A local energy with a node for a linear rotor in an axial field

(a) A linear rotor has H = L² + V with V = −6 cos²θ + cos⁴θ, in units of its rotational constant. E₀ < E₁ < … are its levels among functions of θ alone. Bound the excited level E₁.
(b) As in (a), with V = −6 cos²θ + 2 cos⁴θ.
(c) As in (a), with V = −6 cos²θ + 10 cos⁴θ.

Bounds are rounded outwards (lower ones down, upper ones up). Gaps and percentages come from the rounded numbers as printed.

(a) Here ∇²ψ = ψ″ + ψ′ cot θ, with weight sin θ. With c = cos θ ∈ [−1, 1], V = c⁴ − 6c².

Let ξ = P exp(−∫W dθ) have one node in 0 < θ < π. States that vanish at ξ's node form a subspace of codimension one, on which Barta's argument works on each side, so E₁ ≥ inf U with U = Hξ/ξ = V + div W − W² + (2WP′ − ∇²P)/P and div W = W′ + W cot θ. W is chosen to cancel the pole, and primes mean d/dθ.

Take P = c and W = (5c/6) sin θ. Then
  2WP′ − ∇²P = 5c³/3 + c/3 = (5c²/3 + 1/3)c
  V + div W − W² = 61c⁴/36 − 151c²/36 − 5/6
  U = 61c⁴/36 − 91c²/36 − 1/2
  U + 139/96 = 61c⁴/36 − 91c²/36 + 91/96 = (91/54)(c² − 3/4)² + c⁴/108 ≥ 0
so E₁ ≥ −139/96 > −1.448.

Upper bound. The eigenvalues of H on any two-dimensional subspace, its Ritz values, lie above E₀ and E₁ in turn. Take φ = 1 and the orthogonal χ = c. Matrix elements are taken as (g, Hh) = ∫(g′h′ + Vgh). Averaging over the normalized measure, ⟨cⁿ⁺²⟩/⟨cⁿ⟩ = (n + 1)/(n + 3) and odd moments vanish, so ⟨c²⟩ = 1/3, ⟨c⁴⟩ = 1/5 and ⟨c⁶⟩ = 1/7. Then
  (φ, Hφ) = ⟨c⁴ − 6c²⟩ = 1/5 − 2 = −9/5
  (φ, Hχ) = ⟨c⁵ − 6c³⟩ = 0
  (χ, Hχ) = ⟨c⁶ − 6c⁴ − c² + 1⟩ = 1/7 − 6/5 − 1/3 + 1 = −41/105
  ‖χ‖² = ⟨c²⟩ = 1/3
The Ritz values solve (E + 9/5)(E + 41/35) = 0, so E₀ ≤ −9/5 = −1.8 and E₁ ≤ −41/35 < −1.171.

So −1.448 ≤ E₁ ≤ −1.171, a gap of 31% of the spacing E₁ − E₀ (0.905). Numerically (uncertified) E₁ ≈ −1.3255. On the same scale the lower bound misses it by 14%, and the upper by 17%.

(b) With c = cos θ ∈ [−1, 1], V = 2c⁴ − 6c².

Take P = c − 1/10 and W = (100c/99) sin θ. Then
  2WP′ − ∇²P = 200c³/99 − 2c/99 = (200c²/99 + 20c/99)(c − 1/10)
  V + div W − W² = 29602c⁴/9801 − 39106c²/9801 − 100/99
  U = 29602c⁴/9801 − 19306c²/9801 + 20c/99 − 100/99
  U + 37/25 = (29602/9801)(c² − 3/8)² + (5791/19602)(c + 7/20)² + (8/891 − 937c/196020) ≥ 0
so E₁ ≥ −37/25 = −1.48.

Take P = c and W = (2c/3) sin θ. Then
  2WP′ − ∇²P = 4c³/3 + 2c/3 = (4c²/3 + 2/3)c
  V + div W − W² = 22c⁴/9 − 40c²/9 − 2/3
  U = 22c⁴/9 − 28c²/9
  U + 98/99 = 22c⁴/9 − 28c²/9 + 98/99 = (22/9)(c² − 7/11)² ≥ 0
so E₁ ≥ −98/99 > −0.990.

Upper bound. Take φ = 1 and the orthogonal χ = c. Averaging over the normalized measure, ⟨cⁿ⁺²⟩/⟨cⁿ⟩ = (n + 1)/(n + 3) and odd moments vanish, so ⟨c²⟩ = 1/3, ⟨c⁴⟩ = 1/5 and ⟨c⁶⟩ = 1/7. Then
  (φ, Hφ) = ⟨2c⁴ − 6c²⟩ = 2/5 − 2 = −8/5
  (φ, Hχ) = ⟨2c⁵ − 6c³⟩ = 0
  (χ, Hχ) = ⟨2c⁶ − 6c⁴ − c² + 1⟩ = 2/7 − 6/5 − 1/3 + 1 = −26/105
  ‖χ‖² = ⟨c²⟩ = 1/3
The Ritz values solve (E + 8/5)(E + 26/35) = 0, so E₀ ≤ −8/5 = −1.6 and E₁ ≤ −26/35 < −0.742.

So −0.990 ≤ E₁ ≤ −0.742, a gap of 23% of the spacing E₁ − E₀ (1.06). Numerically (uncertified) E₁ ≈ −0.8356. On the same scale the lower bounds −1.480 and −0.990 miss it by 61% and 15%, and the upper by 8.8%.

(c) With c = cos θ ∈ [−1, 1], V = 10c⁴ − 6c².

Take P = c and W = 0. Then
  2WP′ − ∇²P = 2c
  V + div W − W² = 10c⁴ − 6c²
  U = 10c⁴ − 6c² + 2
  U − 11/10 = 10c⁴ − 6c² + 9/10 = 10(c² − 3/10)² ≥ 0
so E₁ ≥ 11/10 = 1.1.

Take P = c and W = −c sin θ. Then
  2WP′ − ∇²P = 4c − 2c³ = (4 − 2c²)c
  V + div W − W² = 11c⁴ − 10c² + 1
  U = 11c⁴ − 12c² + 5
  U − 19/11 = 11c⁴ − 12c² + 36/11 = 11(c² − 6/11)² ≥ 0
so E₁ ≥ 19/11 > 1.72.

Upper bound. Take φ = 1 and the orthogonal χ = c. Averaging over the normalized measure, ⟨cⁿ⁺²⟩/⟨cⁿ⟩ = (n + 1)/(n + 3) and odd moments vanish, so ⟨c²⟩ = 1/3, ⟨c⁴⟩ = 1/5 and ⟨c⁶⟩ = 1/7. Then
  (φ, Hφ) = ⟨10c⁴ − 6c²⟩ = 2 − 2 = 0
  (φ, Hχ) = ⟨10c⁵ − 6c³⟩ = 0
  (χ, Hχ) = ⟨10c⁶ − 6c⁴ − c² + 1⟩ = 10/7 − 6/5 − 1/3 + 1 = 94/105
  ‖χ‖² = ⟨c²⟩ = 1/3
The Ritz values solve E(E − 94/35) = 0, so E₀ ≤ 0 and E₁ ≤ 94/35 < 2.69.

So 1.72 ≤ E₁ ≤ 2.69, a gap of 37% of the spacing E₁ − E₀ (2.60). Numerically (uncertified) E₁ ≈ 2.503. On the same scale the lower bounds 1.10 and 1.72 miss it by 54% and 30%, and the upper by 7.2%.